Uncertainty principles compared for a quadratic-plus-quartic potential in three dimensions

(a) A particle in three dimensions has H = −∇² + V with V = r⁴/2 − r²/2 (ħ²/2m = 1). E₀ is its lowest energy with angular momentum ℓ = 3. Find which inequalities for the kinetic energy T bound E₀, and how well.
(b) As in (a), with V = 2r⁴ − r²/2.
(c) As in (a), with V = 9r⁴ − r²/2.

Bounds are rounded outwards (lower ones down, upper ones up). Gaps and percentages come from the rounded numbers as printed.

(a) Writing ψ = r³Yf(r), with Y a spherical harmonic, makes f a radial function in 9 dimensions, with ∇²f = f″ + 8f′/r and weight r⁸.

The radial field r^q has divergence (q + 8)r^(q − 1), so Cauchy–Schwarz gives 4T⟨r^(2q)⟩ ≥ (q + 8)²⟨r^(q − 1)⟩². The power means ⟨r^k⟩^(1/k) grow with k.

Hardy, q = −1. T ≥ (49/4)⟨1/r²⟩, so H ≥ U = r⁴/2 − r²/2 + 49/(4r²), and
  r²(U − 27/4) = r⁶/2 − r⁴/2 − 27r²/4 + 49/4 = (1/2)r²(r² − 5/2)² + 2(r² − 79/32)² + 31/512 ≥ 0
gives E₀ ≥ 27/4 = 6.75.

Coulomb, q = 0. With s = 1/⟨1/r⟩, T ≥ 16/s². But ⟨r²⟩ ≥ s² points the wrong way for −r²/2, so the minimum of s⁴/2 − s²/2 + 16/s², about 8.221, is not shown to be a bound.

Heisenberg, q = 1. With s = √⟨r²⟩, T ≥ 81/(4s²), while ⟨r⁴⟩ ≥ s⁴ and ⟨r²⟩ = s². So ⟨H⟩ ≥ F = s⁴/2 − s²/2 + 81/(4s²), and
  s²(F − 29/3) = s⁶/2 − s⁴/2 − 29s²/3 + 81/4 = (1/2)s²(s² − 3)² + (5/2)(s² − 17/6)² + 13/72 ≥ 0
gives E₀ ≥ 29/3 > 9.66.

Upper bound. The mean energy of any trial state is at least E₀. Take f = φ = r e^(−r²), so that f′/φ = 1/r − 2r. Averaging over the normalized φ², ⟨rⁿ⁺²⟩/⟨rⁿ⟩ = (n + 11)/4, so ⟨1/r²⟩ = 4/9, ⟨r²⟩ = 11/4 and ⟨r⁴⟩ = 143/16. Then
  kinetic = ⟨4r² − 4 + 1/r²⟩ = 11 − 4 + 4/9 = 67/9
  potential = ⟨r⁴/2 − r²/2⟩ = 143/32 − 11/8 = 99/32
and E₀ ≤ 67/9 + 99/32 = 3035/288 < 10.54.

So 9.66 ≤ E₀ ≤ 10.54, a gap of 8.3% of the height above the bottom of the well (10.6). Numerically (uncertified) E₀ ≈ 10.515. On the same scale the lower bounds 6.75 and 9.66 miss it by 36% and 8.1%, and the upper by 0.24%.

(b) Hardy, q = −1. T ≥ (49/4)⟨1/r²⟩, so H ≥ U = 2r⁴ − r²/2 + 49/(4r²), and
  r²(U − 71/6) = 2r⁶ − r⁴/2 − 71r²/6 + 49/4 = (r² − 3/2)²(2r² + 49/9) + r⁴/18 ≥ 0
gives E₀ ≥ 71/6 > 11.833.

Coulomb, q = 0. With s = 1/⟨1/r⟩, T ≥ 16/s². But ⟨r²⟩ ≥ s² points the wrong way for −r²/2, so the minimum of 2s⁴ − s²/2 + 16/s², about 14.31, is not shown to be a bound.

Heisenberg, q = 1. With s = √⟨r²⟩, T ≥ 81/(4s²), while ⟨r⁴⟩ ≥ s⁴ and ⟨r²⟩ = s². So ⟨H⟩ ≥ F = 2s⁴ − s²/2 + 81/(4s²), and
  s²(F − 133/8) = 2s⁶ − s⁴/2 − 133s²/8 + 81/4 = (s² − 7/4)²(2s² + 13/2) + 11/32 ≥ 0
gives E₀ ≥ 133/8 = 16.625.

Upper bound. Take f = φ = √r·e^(−3r²/2), so that f′/φ = 1/(2r) − 3r. Averaging over the normalized φ², ⟨rⁿ⁺²⟩/⟨rⁿ⟩ = (n + 10)/6, so ⟨1/r²⟩ = 3/4, ⟨r²⟩ = 5/3 and ⟨r⁴⟩ = 10/3. Then
  kinetic = ⟨9r² − 3 + 1/(4r²)⟩ = 15 − 3 + 3/16 = 195/16
  potential = ⟨2r⁴ − r²/2⟩ = 20/3 − 5/6 = 35/6
and E₀ ≤ 195/16 + 35/6 = 865/48 < 18.021.

So 16.625 ≤ E₀ ≤ 18.021, a gap of 7.8% of the height above the bottom of the well (18.0). Numerically (uncertified) E₀ ≈ 17.9795. On the same scale the lower bounds 11.833 and 16.625 miss it by 34% and 7.5%, and the upper by 0.23%.

(c) Hardy, q = −1. T ≥ (49/4)⟨1/r²⟩, so H ≥ U = 9r⁴ − r²/2 + 49/(4r²), and
  r²(U − 61/3) = 9r⁶ − r⁴/2 − 61r²/3 + 49/4 = 9r²(r² − 5/6)² + (29/2)(r² − 11/12)² + 19/288 ≥ 0
gives E₀ ≥ 61/3 > 20.33.

Coulomb, q = 0. With s = 1/⟨1/r⟩, T ≥ 16/s². But ⟨r²⟩ ≥ s² points the wrong way for −r²/2, so the minimum of 9s⁴ − s²/2 + 16/s², about 24.48, is not shown to be a bound.

Heisenberg, q = 1. With s = √⟨r²⟩, T ≥ 81/(4s²), while ⟨r⁴⟩ ≥ s⁴ and ⟨r²⟩ = s². So ⟨H⟩ ≥ F = 9s⁴ − s²/2 + 81/(4s²), and
  s²(F − 229/8) = 9s⁶ − s⁴/2 − 229s²/8 + 81/4 = 9s²(s² − 1)² + (35/2)(s² − 43/40)² + 17/640 ≥ 0
gives E₀ ≥ 229/8 > 28.62.

Upper bound. Take f = φ = r e^(−11r²/4), so that f′/φ = 1/r − 11r/2. Averaging over the normalized φ², ⟨rⁿ⁺²⟩/⟨rⁿ⟩ = (n + 11)/11, so ⟨1/r²⟩ = 11/9, ⟨r²⟩ = 1 and ⟨r⁴⟩ = 13/11. Then
  kinetic = ⟨121r²/4 − 11 + 1/r²⟩ = 121/4 − 11 + 11/9 = 737/36
  potential = ⟨9r⁴ − r²/2⟩ = 117/11 − 1/2 = 223/22
and E₀ ≤ 737/36 + 223/22 = 12121/396 < 30.61.

So 28.62 ≤ E₀ ≤ 30.61, a gap of 6.5% of the height above the bottom of the well (30.6). Numerically (uncertified) E₀ ≈ 30.547. On the same scale the lower bounds 20.33 and 28.62 miss it by 33% and 6.3%, and the upper by 0.21%.